Density-matrix conditions for a star with 4 arms in the Hubbard model

The five sites have one orbital each, and the four bonds are 1–2, 1–3, 1–4 and 1–5. The Hamiltonian is H = −t Σ hᵢⱼ + Σ εᵢnᵢ + U Σ nᵢ↑nᵢ↓, where hᵢⱼ = Σσ (c†ᵢσ cⱼσ + h.c.) hops along a bond. Here t = 1 and U = 4, so energies are in units of t. The site energy εᵢ is 1 on site 1, and 0 elsewhere.

We bound E₀, the lowest energy of this finite lattice model with four electrons and any spin, by minimizing ⟨H⟩ under conditions that every two-electron density matrix obeys. The dual solutions are verified in interval arithmetic.

Bounds are rounded outwards (lower ones down, upper ones up). Gaps, gains and their percentages come from the printed numbers.

The one-electron levels are −1.562, 0 (three times) and 2.562, so four free electrons leave an open shell, with two in the three orbitals at 0. The best determinant found, which breaks spin symmetry with |n↑ − n↓| up to 0.84, gives E₀ ≤ −1.9345 and a numerical eigenvector of spin 0 over 100 determinants gives E₀ ≤ −2.1563, a correlation energy of 0.2218.

Averaged over spin rotations and the 24 permutations of the sites that preserve H, the one- and two-electron density matrices have 26 distinct entries, which fix ⟨H⟩ and are tied by ⟨Σnᵢ⟩ = 4 and ⟨c†c(Σnᵢ − 4)⟩ = 0. Condition D asks for ⟨A†A⟩ ≥ 0 for every combination A of products cc, which gives blocks of 15 singlet and 10 triplet pairs. Alone, it lets all 6 electron pairs take the ground state of two electrons with the one-body terms divided by 3. That energy is at least −0.7575 for a singlet and −0.5206 for a triplet, so E₀ ≥ 6×(−0.7575) = −4.5450. This puts 3.53 electrons in one orbital.

Q does the same for c†c†, and G for c†c less a constant, with 25 charge and 25 spin operators. T1 and T2 ask for ⟨A†A + AA†⟩ ≥ 0 with A made of ccc or of c†cc, in which three-electron terms cancel; T2 has 125 spin-½ and 50 spin-3/2 operators. Symmetry splits the blocks further.

conditions | largest block | seconds | E₀ ≥ | gap/correlation energy
DQ | 6 | 0.02 | −2.471 | 142%
DG | 7 | 0.03 | −2.2459 | 40%
DQG | 7 | 0.04 | −2.2437 | 39%
DQG + T1 | 10 | 0.05 | −2.2195 | 28%
DQG + T2 terms within a bond | 8 | 0.04 | −2.2437 | 39%
DQG + T2 terms on any two sites | 17 | 0.06 | −2.2210 | 29%
DQG + T1 + T2 | 32 | 0.1 | −2.1739 | 7.9%

The optima found violate the missing conditions by these lowest eigenvalues, for A with a unit vector of coefficients over distinct products of spin orbitals.

optimum | Q (singlet, triplet) | G (charge, spin) | T1 (spin ½, 3/2) | T2 (spin ½, 3/2)
D | −0.82, −0.82 | −0.40, −3.5 | −0.89, −0.89 | −3.5, −3.5
DQ | imposed | −0.043, −0.11 | −0.041, −0.040 | −0.11, −0.19
DG | −0.016, ≥ 0 | imposed | −0.024, ≥ 0 | −0.030, −0.059
DQG | imposed | imposed | −0.0075, ≥ 0 | −0.030, −0.067
DQG + T1 | imposed | imposed | imposed | −0.026, −0.070

A most violated T2 operator at the DQG optimum has 0%, 28% and 72% of its weight on one, two and three sites. Of the 0.0698 that T1 and T2 gain together, T1 alone brings 35% and T2 within bonds 0%. Taking one block out of DQG lowers its unrounded bound by 0.624 for D's singlets, 0.163 for G's spin block, 0.022 for G's charge block, 0.014 for D's triplets and 0.002 for Q's singlets, and by under 0.001 for Q's triplets. Some of the uncertified optimal moments compare with the symmetry-averaged trial state's as follows.

moment | DQ | DQG | all five | trial state
⟨n₁⟩ | 0.671 | 0.609 | 0.600 | 0.589
⟨n₂⟩ | 0.832 | 0.848 | 0.850 | 0.853
⟨n₁↑n₁↓⟩ | 0.024 | 0.047 | 0.050 | 0.049
⟨n₂↑n₂↓⟩ | 0.007 | 0.010 | 0.013 | 0.012
⟨h₁₂⟩ | 0.836 | 0.800 | 0.794 | 0.786
⟨S₁·S₂⟩ | −0.196 | −0.123 | −0.100 | −0.092
natural occupation 1 | 1.811 | 1.732 | 1.696 | 1.676
natural occupation 2 | 0.710 | 0.743 | 0.759 | 0.768
natural occupation 3 | 0.710 | 0.743 | 0.759 | 0.768
natural occupation 4 | 0.710 | 0.743 | 0.759 | 0.768

As U varies, the first three rungs give these lower bounds.

U | best determinant | trial spin | E₀ ≤ | DQ | DG | DQG | last gap/correlation energy
−4 | −8.852 | 0 | −9.212 | −24.394 | −9.241 | −9.241 | 8.1%
1 | −2.632 | 0 | −2.701 | −2.787 | −2.728 | −2.728 | 39%
2 | −2.289 | 0 | −2.443 | −2.627 | −2.498 | −2.498 | 36%
4 | −1.9345 | 0 | −2.1563 | −2.471 | −2.2459 | −2.2437 | 39%
8 | −1.646 | 0 | −1.915 | −2.352 | −2.062 | −2.036 | 45%
16 | −1.561 | 0 | −1.755 | −2.277 | −1.969 | −1.902 | 76%